Casimir bounds for a Heisenberg magnet on an infinite decorated chain of three sites per cell

Site i has spin sᵢ and spin vector Sᵢ (ħ = 1). H is the sum of h over all shifts of the site numbers by multiples of 3. Enclose the ground-state energy per cell, e₀, for
  (a) h = S₁·S₂ + 2S₁·S₄ + 3S₂·S₃ + S₃·S₅, with all spins 1/2
  (b) h = 3S₁·S₂ + 4S₁·S₄ + 4S₂·S₃ + 4S₃·S₅, with spin 1 on sites 1 and 2; 2 on site 3
  (c) h = 5S₁·S₂ + S₁·S₄ + S₂·S₃ + 5S₃·S₅, with spin 3/2 on sites 1 and 3; 1/2 on site 2
  (d) h = S₁·S₂ + 3S₁·S₄ + 3S₂·S₃ + 2S₃·S₅, with spin 2 on sites 1 and 3; 1 on site 2

Bounds are rounded outwards (lower ones down, upper ones up). Percentages come from the rounded numbers as printed.

(a) Giving each term its own lowest eigenvalue, e₀ ≥ −21/4. Larger blocks can do better, and the addition of angular momenta solves some of them. Translates of a term count as the same term.

If the spins of two groups of sites add up to p ≥ q, the scalar product of their spin vectors is at least −q(p + 1). Allowing stars (a site with some of its neighbours), write h as the sum of the left sides in
  2S₂·S₃ ≥ −2·(1/2)·(3/2) = −3/2
  S₄·(S₁ + S₅ + S₇) ≥ −(1/2)·(5/2) = −5/4
  S₅·(S₃ + S₆) ≥ −(1/2)·2 = −1
The shared terms add up: 2 + 1 = 3 for S₂·S₃; 1·2 = 2 for S₁·S₄. So e₀ ≥ −15/4 = −3.75.

For an upper bound, take the state, repeated every six sites, with
  the singlets S₂·S₃ = S₄·S₇ = S₅·S₆ = −3/4
A bond between separate factors of the state gives ⟨Sᵢᶻ⟩⟨Sⱼᶻ⟩. Two cells give e₀ ≤ [3·(−3/4) + 2·(−3/4) + 3·(−3/4)]/2 = −3.

Hence −3.75 ≤ e₀ ≤ −3, a gap of 25% of the trial energy's depth below the spectrum's mean (at 0). A ring of 12 sites gives −3.314 (uncertified).

(b) Term by term, e₀ ≥ −38.

Allowing stars, write h as the sum of the left sides in
  2S₄·(S₁ + S₅ + S₇) ≥ −2·1·4 = −8
  3S₅·(S₃ + S₆) ≥ −3·1·5 = −15
  S₅·(S₃ + S₄ + S₆) ≥ −1·6 = −6
Here 2·2 = 4 for S₁·S₄; 2 + 1 = 3 for S₁·S₂; 3 + 1 = 4 for S₃·S₅, S₂·S₃. So e₀ ≥ −29.

For an upper bound, take the state, repeated every six sites, with
  S₃ + S₆ (spin 4) and S₅ coupled to spin 3 up, with scalar product −5 and ⟨S₃ᶻ⟩ = ⟨S₆ᶻ⟩ = 15/8, ⟨S₅ᶻ⟩ = −3/4
  S₁ᶻ = 1, S₂ᶻ = S₄ᶻ = −1
In a group of sites at its largest spin p, Sᵢ acts as sᵢ/p times the group's spin, and an inner bond gives sᵢsⱼ. The moments follow from a rule: if spins p and q are coupled to total spin S with Sᶻ = S, the first has the mean z component [S(S+1) + p(p+1) − q(q+1)]/(2S + 2). Two cells give e₀ ≤ [3·(−1) + 4·(−1) + 4·(−1)·(15/8) + 4·(−5/2) + 3·(−1)·(−3/4) + 4·(−1) + 4·(−5/2) + 4·(15/8)·(−1)]/2 = −175/8 = −21.875.

Hence −29 ≤ e₀ ≤ −21.875, a gap of 33% of the trial energy's depth below the spectrum's mean (at 0).

(c) Term by term, e₀ ≥ −35/2.

Allowing stars, write h as the sum of the left sides in
  (1/2)S₅·S₃ ≥ −(1/2)·(1/2)·(5/2) = −5/8
  (1/2)S₄·(S₁ + S₅ + S₇) ≥ −(1/2)·(3/2)·(9/2) = −27/8
  (7/2)S₅·(S₃ + S₄) ≥ −(7/2)·(1/2)·4 = −7
  S₅·(S₃ + S₄ + S₆) ≥ −(1/2)·(11/2) = −11/4
Here 1/2 + 7/2 + 1 = 5 for S₃·S₅, S₁·S₂; (1/2)·2 = 1 for S₁·S₄. So e₀ ≥ −55/4 = −13.75.

For an upper bound, take the state, repeated every six sites, with
  S₃ + S₄ (spin 3) and S₅ coupled to spin 5/2 down, with scalar product −2 and ⟨S₃ᶻ⟩ = ⟨S₄ᶻ⟩ = −10/7, ⟨S₅ᶻ⟩ = 5/14
  S₆ + S₇ (spin 3) and S₈ coupled to spin 5/2 up, with scalar product −2 and ⟨S₆ᶻ⟩ = ⟨S₇ᶻ⟩ = 10/7, ⟨S₈ᶻ⟩ = −5/14
Two cells give e₀ ≤ [5·(−1) + (10/7)·(−10/7) + (−5/14)·(−10/7) + 5·(−1) + 5·(−1) + (−10/7)·(10/7) + (5/14)·(10/7) + 5·(−1)]/2 = −565/49 ≤ −11.5306.

Hence −13.75 ≤ e₀ ≤ −11.5306, a gap of 19% of the trial energy's depth below the spectrum's mean (at 0).

(d) Term by term, e₀ ≥ −36.

Allowing stars, write h as the sum of the left sides in
  S₂·S₃ ≥ −1·3 = −3
  (1/2)S₄·(S₁ + S₇) ≥ −(1/2)·2·5 = −5
  S₄·(S₁ + S₅ + S₇) ≥ −2·6 = −12
  2S₅·(S₃ + S₆) ≥ −2·1·5 = −10
Here 1 + 2 = 3 for S₂·S₃; (1/2)·2 + 1·2 = 3 for S₁·S₄. So e₀ ≥ −30.

For an upper bound, take the state, repeated every six sites, with
  S₆ + S₉ (spin 4) and S₅ + S₈ (spin 2) coupled to spin 2 up, with scalar product −10 and ⟨S₅ᶻ⟩ = ⟨S₈ᶻ⟩ = −2/3, ⟨S₆ᶻ⟩ = ⟨S₉ᶻ⟩ = 5/3
  S₁ᶻ = 2, S₄ᶻ = −2
Two cells give e₀ ≤ [2·(−2/3) + 3·2·(−2) + 3·(−5/2) + 2·(5/3)·(−2/3) + (−2)·(−2/3) + 3·(−2)·2 + 3·(−5/2) + 2·(−5/2)]/2 = −208/9 ≤ −23.1111.

Hence −30 ≤ e₀ ≤ −23.1111, a gap of 30% of the trial energy's depth below the spectrum's mean (at 0).